Particular solutions in a convex hexagon

The vertices are A(0, 0), B(1, 0), C(5, 1), D(3, 3), E(1, 2) and F(0, 1), anticlockwise. Enclose the lowest eigenvalues of the continuum −∇² with hard walls.

Bounds are rounded outwards (lower ones down, upper ones up), and the relative error ε is rounded up.

In polar coordinates about a corner, with θ = 0 on the next side and continuous across the polygon, write [ν] = J_ν(1.69r) sin νθ. If ν is a multiple of 180°/angle, this vanishes on both adjacent sides. The sum u of the terms below solves −∇²u = 1.69²u exactly, and is fitted to be small on the walls. Every fit starts from an accurate finite-element estimate of the level.

corner | angle | terms | r, θ at (2.2, 1.4) | value there
A | 90° | 0.61[2] − 0.17[4] | 2.608, 32.5° | 0.0930
B | 165.96° | 0.13[1.085] − 1.45[2.169] − 0.8[3.254] | 1.844, 35.4° | −0.8423
C | 59.04° | 2.31[3.049] | 2.828, 36.9° | 0.8601
D | 108.43° | 1.09[1.660] − 0.7[3.320] | 1.789, 36.9° | 0.3216
E | 161.57° | 1.06[1.114] − 0.21[2.228] + 0.46[3.342] | 1.342, 108.4° | 0.5688
F | 135° | 0.41[4/3] + 0.14[8/3] | 2.236, 100.3° | −0.0058

side | u at its midpoint, corner by corner | proved bound on its size along the side
AB | −0.052 − 0.244 + 0.174 + 0.145 = 0.023 | 0.027
BC | −0.042 + 0.329 − 0.143 − 0.124 = 0.020 | 0.023
CD | −0.1080 + 0.0717 + 0.0407 − 0.0061 = −0.0017 | 0.018
DE | −0.0245 − 0.3838 + 0.4341 − 0.0208 = 0.0050 | 0.016
EF | 0.1859 + 0.4505 − 0.5465 − 0.0829 = 0.0070 | 0.015
FA | 0.3153 − 0.2668 − 0.1484 + 0.1135 = 0.0136 | 0.018

On the disc of radius 1.05 about (2.2, 1.4), the angular mean of u is 0.995 J₀(1.69r), whose square integrates to 0.995²π×1.05²(J₀² + J₁²), with J₀ = 0.355 and J₁ = 0.581 at the rim. So ‖u‖ ≥ 1.26. Then ε = (wall maximum)√area/‖u‖ ≤ 0.027√8.5/1.26 ≤ 0.063, and Moler–Payne puts a level between 1.69²/(1 ± ε), in [2.68, 3.05]. It is λ₁, since finite elements prove λ₂ ≥ 4.91. Longer sums, with the wavenumber refitted, give:

terms | relative error ε | lower | upper | time
16 | 0.044 | 2.74 | 3.00 | 0.2 s
24 | 0.0018 | 2.864 | 2.875 | 0.3 s
32 | 0.00026 | 2.8689 | 2.8705 | 0.4 s
40 | 6.8×10⁻⁶ | 2.869717 | 2.869757 | 0.4 s
48 | 1.3×10⁻⁷ | 2.86973664 | 2.86973740 | 0.5 s

With one corner left out and all 32 terms placed at the others, ε is 0.026 without E (ν = 1.114), 0.012 without B (ν = 1.085), 0.011 without D (ν = 1.660), 0.0084 without F (ν = 4/3), 0.00040 without C (ν = 3.049) and 0.00026 without A (ν = 2).

Higher levels are enclosed in the same way, and numbered by finite-element bounds on their neighbours.

level | the one before ≤ | the next ≥ | ε, 48 terms | enclosure
2 | 2.87 | 7.68 | 1.9×10⁻⁶ | 4.954044 to 4.954064
3 | 4.96 | 9.04 | 7.1×10⁻⁶ | 7.77681 to 7.77693
4 | 7.78 | 10.9 | 7.0×10⁻⁶ | 9.18009 to 9.18022